Bottom of the lowest band, from local energies, in a body-centred cubic lattice with space group I4₁32

A particle in the infinite continuum has H = −∇² + V, where

V = 1.5 C₁ + 2.5 C₂
C₁ = sin(x + y) + sin(x − y) + cyclic
C₂ = sin 2x cos y sin z + cyclic

Lengths are in units of a/2π and energies of (2πħ/a)²/2m, for a cube of side a. Reciprocal vectors G = (h, j, l) have integer entries with h + j + l even, and |G|² = h² + j² + l². Bound the least energy E₀, which is measured from V's mean. “+ cyclic” adds the two images, under x → y → z → x, of all the terms before it in its sum.

Bounds are rounded outwards (lower ones down, upper ones up). Percentages come from the printed numbers.

Term by term V ≥ −(1.5×6 + 2.5×3) = −16.5, and subdividing the cell proves V ≥ v = −3.41. To improve on E₀ ≥ −3.41, write H = (∇ + ∇S)†·(∇ + ∇S) + ε, with S real and periodic. Here ε = V + ∇²S − |∇S|² is the local energy of exp(−S). The first term is nonnegative and annihilates exp(−S), so min ε ≤ E₀ ≤ max ε (Barta).

Build S from C₁ and C₂. Each symmetrized wave C below has −∇²C = tC, so its coefficient in ∇Cᵢ·∇Cⱼ is that in CᵢCⱼ times (tᵢ + tⱼ − t)/2.

wave | t | size at most
C₁ | 2 | 6
C₂ | 6 | 3
C₃ = cos(2x + 2y) + cos(2x − 2y) + cyclic | 8 | 6
C₄ = sin 3x cos y − cos 3x sin z + cyclic | 10 | 6
C₅ = sin 2x sin 2y sin 2z | 12 | 1
C₆ = sin 3x sin 2y cos z − cos 3x sin y sin 2z + cyclic | 14 | 6
C₇ = cos 3x cos 2y sin z + sin 3x cos y cos 2z + cyclic | 14 | 6
C₈ = cos 4x + cos 4y + cos 4z | 16 | 3
C₉ = cos 4x cos 2y − cos 4x cos 2z + cyclic | 20 | 6
C₁₀ = cos 3x sin 3y sin 2z + cyclic | 22 | 3
C₁₁ = cos 4x cos 2y cos 2z + cyclic | 24 | 3

C₁² = 3 + 4 C₂ − (1/2) C₃, so |∇C₁|² = 6 − 4 C₂ + C₃
C₁C₂ = (1/2) C₁ + (1/2) C₄ + (3/2) C₅ − (1/2) C₇, so ∇C₁·∇C₂ = (3/2) C₁ − (1/2) C₄ − 3 C₅ + (3/2) C₇
C₂² = 3/8 + (1/4) C₂ − (1/16) C₃ + (1/4) C₆ − (1/8) C₈ − (1/8) C₉ − (1/4) C₁₀ + (1/8) C₁₁, so |∇C₂|² = 9/4 + (3/4) C₂ − (1/8) C₃ − (1/4) C₆ + (1/4) C₈ + (1/2) C₉ + (5/4) C₁₀ − (3/4) C₁₁

For S = s₁C₁ + s₂C₂, ε has mean −6 s₁² − 2.25 s₂², and its terms include C₁ times 1.5 − 2 s₁ − 3 s₁s₂ and C₂ times 2.5 − 6 s₂ + 4 s₁² − 0.75 s₂².

The coefficients 0.75 and 5/12 would make ∇²S cancel V. Tuned for a term-by-term estimate, S = 0.17 C₁ + 0.41 C₂ gives
ε = −0.551625 + 0.9509 C₁ + 0.029525 C₂ − 0.0078875 C₃ + 0.0697 C₄ + 0.4182 C₅ + 0.042025 C₆ − 0.2091 C₇ − 0.042025 C₈ − 0.08405 C₉ − 0.210125 C₁₀ + 0.126075 C₁₁.
The waves add up to at most 9.824 in size, so E₀ ≥ −10.38, which is no better than v.

Tuned for the true minimum, S = 0.33 C₁ + 0.3 C₂ gives
ε = −0.8559 + 0.543 C₁ + 1.0681 C₂ − 0.09765 C₃ + 0.099 C₄ + 0.594 C₅ + 0.0225 C₆ − 0.297 C₇ − 0.0225 C₈ − 0.045 C₉ − 0.1125 C₁₀ + 0.0675 C₁₁.
At (0, 0, 3π/2), ε ≈ −1.68, and subdivision proves −1.72 ≤ ε ≤ 3.6 everywhere.

Since min ε is concave in S, it can be maximized numerically, and then proved by subdivision. The listed waves join S in order of their terms' sizes in the last ε above. The shortfall is measured from the upper end of −1.5103 ≤ E₀ ≤ −1.5102, which Ritz's method and a Schur complement give in 636 fully symmetric functions (the ground state is positive, so it has that symmetry).

waves in S | rounded coefficients of C₁, C₂ | E₀ ≥ | relative shortfall | time
C₁ and C₂ | 0.33, 0.30 | −1.708 | 13% | 2.3 s
+ C₄, C₇ | 0.33, 0.29 | −1.652 | 9.4% | 0.5 s
+ C₃, C₅, C₁₀ | 0.37, 0.34 | −1.600 | 5.9% | 0.5 s
+ C₆, C₈, C₉, C₁₁ | 0.39, 0.38 | −1.540 | 2.0% | 0.6 s

Add one wave to C₁ and C₂ and optimize again, for six of the nine others. C₃ with a rounded coefficient of 0.0047 gives E₀ ≥ −1.682 (removing 13% of the shortfall), C₄ with −0.0045 gives −1.671 (19%), C₅ with 0.012 gives −1.669 (20%), C₇ with −0.0057 gives −1.688 (10%) and C₁₀ with 0.0016 gives −1.700 (4.0%). C₉ removes little or nothing.

Second-order perturbation theory gives −1.5²×3/2 − 2.5²×(3/8)/6 ≈ −3.766, which is provably too low, by about 149% of |E₀|.